Building a superpotential for the Hellmann pseudopotential, one function at a time

In the continuum in three dimensions, H = −½∇² + V(r) in atomic units, with V(r) = −1/r + 5e^(−r)/r. Bound the lowest level E with ℓ = 0 and with ℓ = 1 by factorizing H. Errors are relative to the binding energy.

Bounds are rounded outwards (lower ones down, upper ones up). Errors come from the printed numbers, unless stated otherwise.

For ℓ = 0 and any φ(r), let A = d/dr − 1/r + φ. On reduced radial functions H = ½A†A + L, where L = V + ½(φ′ + 2φ/r − φ²), so E ≥ inf L (Barta), as A†A ≥ 0. If the solution of Au = 0 has a finite norm and energy, it gives the upper bound ⟨L⟩. Maximizing inf L is a convex problem. Of 26 candidate terms, each step adds the one that does best and can be rounded and proved in interval arithmetic, with near ties going to the shorter formula. A few of the others, picked by rank, are compared with it, using unrounded and uncertified optima. The tables give each step's bounds, L at a few radii, and the time to round and prove the lower bound. Errors are measured from the middle of the node count's interval.

1. Alone, r/(100 + r²) leaves an error of 23%. Using r e^(−0.01r²) instead would make it about the same, and using r/√(25 + r²) instead would make it 1.2 times as large. With φ = 9r/(100 + r²), L = −1/r + 13.5/(100 + r²) + 5e^(−r)/r − 49.5r²/(100 + r²)² ≥ −0.171, tightest at r ≈ 3.6. Here u = r (100 + r²)^(−9/2).
2. Adding r e^(−r) removes 73% of the error. That gain would be 95% as large with e^(−r), 45% with a constant and 3.8% with 1/√r. With φ = 8.2r/(100 + r²) − r e^(−r), L = −1/r + 12.3/(100 + r²) + 5e^(−r)/r − 1.5e^(−r) + 0.5r e^(−r) − 41.82r²/(100 + r²)² + 8.2r²e^(−r)/(100 + r²) − 0.5r²e^(−2r) ≥ −0.1478, tightest at r ≈ 2.8 and 7.3. Here u = r (100 + r²)^(−4.1) exp(−e^(−r) − r e^(−r)).
3. Adding e^(−r) removes 62% of the error. That gain would be 37% as large with r/√(25 + r²), 21% with a constant and 12% with 1/√r. With φ = 7.4r/(100 + r²) − 0.7r e^(−r) − 1.6e^(−r), L = −1/r + 11.1/(100 + r²) + 3.4e^(−r)/r − 0.25e^(−r) + 0.35r e^(−r) − 34.78r²/(100 + r²)² + 11.84r e^(−r)/(100 + r²) + 5.18r²e^(−r)/(100 + r²) − 1.28e^(−2r) − 1.12r e^(−2r) − 0.245r²e^(−2r) ≥ −0.1426, tightest at r ≈ 5.2.
4. Adding r e^(−0.2r) removes 77% of the error. That gain would be 99% as large with e^(−0.1r). With φ = 9.3r/(100 + r²) − 0.4r e^(−r) − 2.27e^(−r) − 0.0437r e^(−0.2r), φ′ = −9.3(10 + r)(r − 10)/(100 + r²)² + 0.4(r − 1)e^(−r) + 2.27e^(−r) + 0.00874(r − 5)e^(−0.2r) and L ≥ −0.14012, tightest at r ≈ 4.1 and 7.9.

A validated node count gives −0.1393938 < E < −0.1393937.
step | lower | error | upper | error | L(1) | L(3.3) | L(5.1) | L(7.5) | L(10) | time
1 | −0.171 | 23% | −0.083 | 40% | 0.968 | −0.169 | −0.164 | −0.161 | −0.156 | 20 ms
2 | −0.1478 | 6.0% | −0.1338 | 4.0% | 0.5514 | −0.1454 | −0.1448 | −0.1477 | −0.1427 | 30 ms
3 | −0.1426 | 2.3% | −0.13895 | 0.32% | 0.0981 | −0.1410 | −0.1426 | −0.1395 | −0.1311 | 50 ms
4 | −0.14012 | 0.52% | −0.139347 | 0.034% | −0.0669 | −0.13974 | −0.13985 | −0.14005 | −0.13857 | 90 ms

Refitting without one term multiplies the final unrounded error by 20 (r/(100 + r²)), 4.7 (r e^(−r)), 11 (e^(−r)) and 4.4 (r e^(−0.2r)). At step 4 the dual optimum (uncertified), the lowest-energy distribution that these terms can't rule out, puts probabilities 0.065, 0.563 and 0.372 at r ≈ 1.84, 4.10 and 7.89. Its ⟨r⟩ ≈ 5.36 and ⟨V⟩ ≈ −0.180 compare with the true 5.37 and −0.180.

For ℓ = 1, L = V + ½(φ′ + 4φ/r − φ²).

1. Alone, r e^(−0.1r) leaves an error of 6.0%. Using r/(100 + r²) instead would make it 1.1 times as large, and using r e^(−0.01r²) instead would make it 1.5 times as large. With φ = 0.11r e^(−0.1r), L = −1/r + 0.275e^(−0.1r) − 0.0055r e^(−0.1r) − 0.00605r²e^(−0.2r) + 5e^(−r)/r ≥ −0.1011, tightest at r ≈ 4.0 and 10.
2. Adding r e^(−0.25r²) removes 54% of the error. That gain would be 14% as large with r/(25 + r²). With φ = 0.1057r e^(−0.1r) − 0.25r e^(−0.25r²), L = −1/r + 0.26425e^(−0.1r) − 0.005285r e^(−0.1r) − 0.005586245r²e^(−0.2r) + 5e^(−r)/r − 0.625e^(−0.25r²) + 0.0625r²e^(−0.25r²) + 0.026425r²e^(−0.05r(2 + 5r)) − 0.03125r²e^(−0.5r²) ≥ −0.098, tightest at r ≈ 5.2 and 9.6.
3. Adding e^(−0.5r) removes 27% of the error. That gain would be 82% as large with r/(100 + r²). With φ = 0.1054r e^(−0.1r) − 0.18r e^(−0.25r²) − 0.11e^(−0.5r), φ′ = 0.01054(10 − r)e^(−0.1r) + 0.09(r² − 2)e^(−0.25r²) + 0.055e^(−0.5r) and L ≥ −0.0973, tightest at r ≈ 4.7 and 9.8.

A validated node count gives −0.09541 < E < −0.09540.
step | lower | error | upper | error | L(2) | L(4.4) | L(6.7) | L(9.8) | L(20) | time
1 | −0.1011 | 6.0% | u ∉ L² | – | 0.0383 | −0.1004 | −0.0976 | −0.1009 | −0.0720 | 20 ms
2 | −0.098 | 2.7% | u ∉ L² | – | −0.0920 | −0.0958 | −0.0969 | −0.0978 | −0.0695 | 40 ms
3 | −0.0973 | 2.0% | u ∉ L² | – | −0.0842 | −0.0970 | −0.0956 | −0.0973 | −0.0693 | 70 ms

At step 3 the dual optimum (uncertified), the lowest-energy distribution that these terms can't rule out, puts probabilities 0.05, 0.45 and 0.50 at r ≈ 2.5, 4.7 and 9.8. Its ⟨r⟩ ≈ 7.14 and ⟨V⟩ ≈ −0.154 compare with the true 7.05 and −0.153.